Quantum bond vibrations in a C₂₂H₁₆ skeleton with one four-membered ring and three eight-membered rings

In a Su–Schrieffer–Heeger model without Coulomb terms, 22 π electrons in all, each of spin ½, move on 22 carbon atoms, bonded along 1–2–3–4–5–6–7–8–1, 5–14–15–16–17–18–19–20–13–14, 6–9–10–11–12–13, 9–22–21–10. The one-electron matrix h has −t on each of the 25 bonds, and each t is the coordinate of its own untruncated oscillator, with the potential (t − 1)²/κ and the quantum ω. In units of an unstrained bond's hopping, κ = 0.5 and ω = 0.1. Enclose the ground energy E, counted from the free oscillators' zero-point energy.

Bounds are rounded outwards (lower ones down, upper ones up), and both terms of a bond's energy are rounded so as to lower it. The tables' gaps come from the printed numbers.

At t = 1, det(x + h) = x²² − 25x²⁰ + 264x¹⁸ − 1540x¹⁶ + 5440x¹⁴ − 11973x¹² + 16218x¹⁰ − 12786x⁸ + 5176x⁶ − 833x⁴ + 51x² − 1. The occupied Hückel levels are −2.481, −2.152, −1.976, −1.660, −1.613, −1.433, −1.317, −0.955, −0.387, −0.258, −0.197, which before rounding give −28.855. A Lewis structure that doubles 1–8, 2–3, 4–5, 6–7, 9–22, 10–21, 11–12, 13–20, 14–15, 16–17, 18–19, at t = 1.5, gives E ≤ −11·2.5 = −27.5.

At any geometry the electrons' energy is at least −tr|X|, with X = h − μ, and tr|X| ≤ tr(A + XA⁻¹X)/2 for every matrix A > 0. That is quadratic in the t's, so H lies above a set of softened harmonic oscillators. For μ = 0 and a diagonal A, each atom adds −A/2. A bond gains −ct², with c the mean of 1/A on its two atoms, and its ground energy is −c/(1 − κc) + (ω/2)(√(1 − κc) − 1).
A = 2, as in McClelland's bound, gives E ≥ −22·1 − 25(0.6667 + 0.0067) = −38.835. Better, take A = 1.9 on the 16 atoms with two bonds and 2.3 on the six atoms with three bonds:
twelve bonds of type 2–2: c = 10/19, 1 − κc = 14/19, energy −0.7143 − 0.0071
eight bonds of type 2–3: c = 210/437, 1 − κc = 332/437, energy −0.6326 − 0.0065
five bonds of type 3–3: c = 10/23, 1 − κc = 18/23, energy −0.5556 − 0.0058
So E ≥ −(16·1.9 + 6·2.3)/2 − 12·0.7214 − 8·0.6391 − 5·0.5614 = −38.6766.

From above, relaxing the bonds to t = 1 + κp, with p the bond order, moves the levels to −3.14, −2.73, −2.56, −2.16, −2.11, −1.88, −1.73, −1.24, −0.54, −0.43, −0.36, at an elastic cost of 4.491. From the unrounded levels, that determinant gives E ≤ −33.266, and mixing in states with one phonon and one electron–hole pair gives E ≤ −33.340 (30 ms). The unrounded levels' HOMO–LUMO gap goes from 0.394 to 0.720. The tables give upper minus lower bound relative to the upper bound's gain over Hückel, here 4.485. The choice A = |X|, with μ at the Fermi level, makes the inequality exact at one geometry. At the relaxed one its diagonal is 1.66, 1.67, 1.68, 1.64, 1.91, 1.96, 1.62, 1.70, 1.80, 1.85, 1.70, 1.63, 1.96, 1.92, 1.64, 1.68, 1.67, 1.66, 1.69, 1.63, 1.54, 1.55. The first two rows are worked above, and each later bound is a separate certificate with a full matrix A.
A | E ≥ | gap
a number | −38.835 | 123%
by number of bonds | −38.6766 | 119%
|X| with every t ≈ 1.29 | no bound: the oscillators are unstable | undefined
|X| at the relaxed geometry | −33.641 | 6.7%
optimized (7 ms) | −33.627 | 6.4%

At the relaxed geometry the comparison potential touches the true one and is convex, so for classical nuclei that geometry is the global minimum (to 10⁻⁶ in energy). The optimized A leaves frequencies of 0.46 to 0.89 times ω. Against the determinant it loses 0.361, 3.4% of that in the potential's minimum and 96.6% in zero-point energy, while the phonon admixture gains 0.074. Uncertified:
bonds | Hückel p | relaxed t | mean t in the lower bound
1–2 | 0.70 | 1.38 | 1.37
1–8, 18–19 | 0.55 | 1.24 | 1.25
2–3, 16–17 | 0.56 | 1.25 | 1.26
3–4, 10–11, 15–16 | 0.71 | 1.38 | 1.37
4–5 | 0.52 | 1.24 | 1.25
5–6 | 0.40 | 1.18 | 1.19
5–14 | 0.61 | 1.34 | 1.32
6–7 | 0.49 | 1.22 | 1.22
6–9 | 0.68 | 1.37 | 1.35
7–8 | 0.73 | 1.39 | 1.38
9–10 | 0.33 | 1.14 | 1.15
9–22 | 0.44 | 1.20 | 1.20
10–21 | 0.43 | 1.19 | 1.20
11–12 | 0.57 | 1.26 | 1.27
12–13 | 0.67 | 1.36 | 1.34
13–14 | 0.40 | 1.19 | 1.19
13–20 | 0.50 | 1.22 | 1.23
14–15 | 0.52 | 1.23 | 1.24
17–18 | 0.70 | 1.38 | 1.36
19–20 | 0.72 | 1.39 | 1.37
21–22 | 0.71 | 1.39 | 1.38

one change | range of relaxed t | E ≥, relaxed A | E ≥, optimized A | E ≤ | gap
ω = 0.03 | as above | −33.379 | −33.378 | −33.289 | 2.0%
ω = 0.3 | as above | −34.388 | −34.285 | −33.459 | 18%
ω = 0.5 | as above | −35.136 | −34.884 | −33.556 | 28%
ω = 1 | as above | −37.005 | −36.223 | −33.741 | 51%
κ = 0.1 | 1.03 to 1.07 | −29.816 | −29.814 | −29.745 | 7.8%
κ = 0.2 | 1.06 to 1.15 | −30.773 | −30.769 | −30.638 | 7.3%
κ = 0.3 | 1.09 to 1.23 | −31.729 | −31.722 | −31.534 | 7.0%
κ = 1.2 | 1.26 to 2.04 | unstable | −40.391 | −39.859 | 4.8%
κ = 1.5 | 1.29 to 2.34 | unstable | −43.364 | −42.760 | 4.3%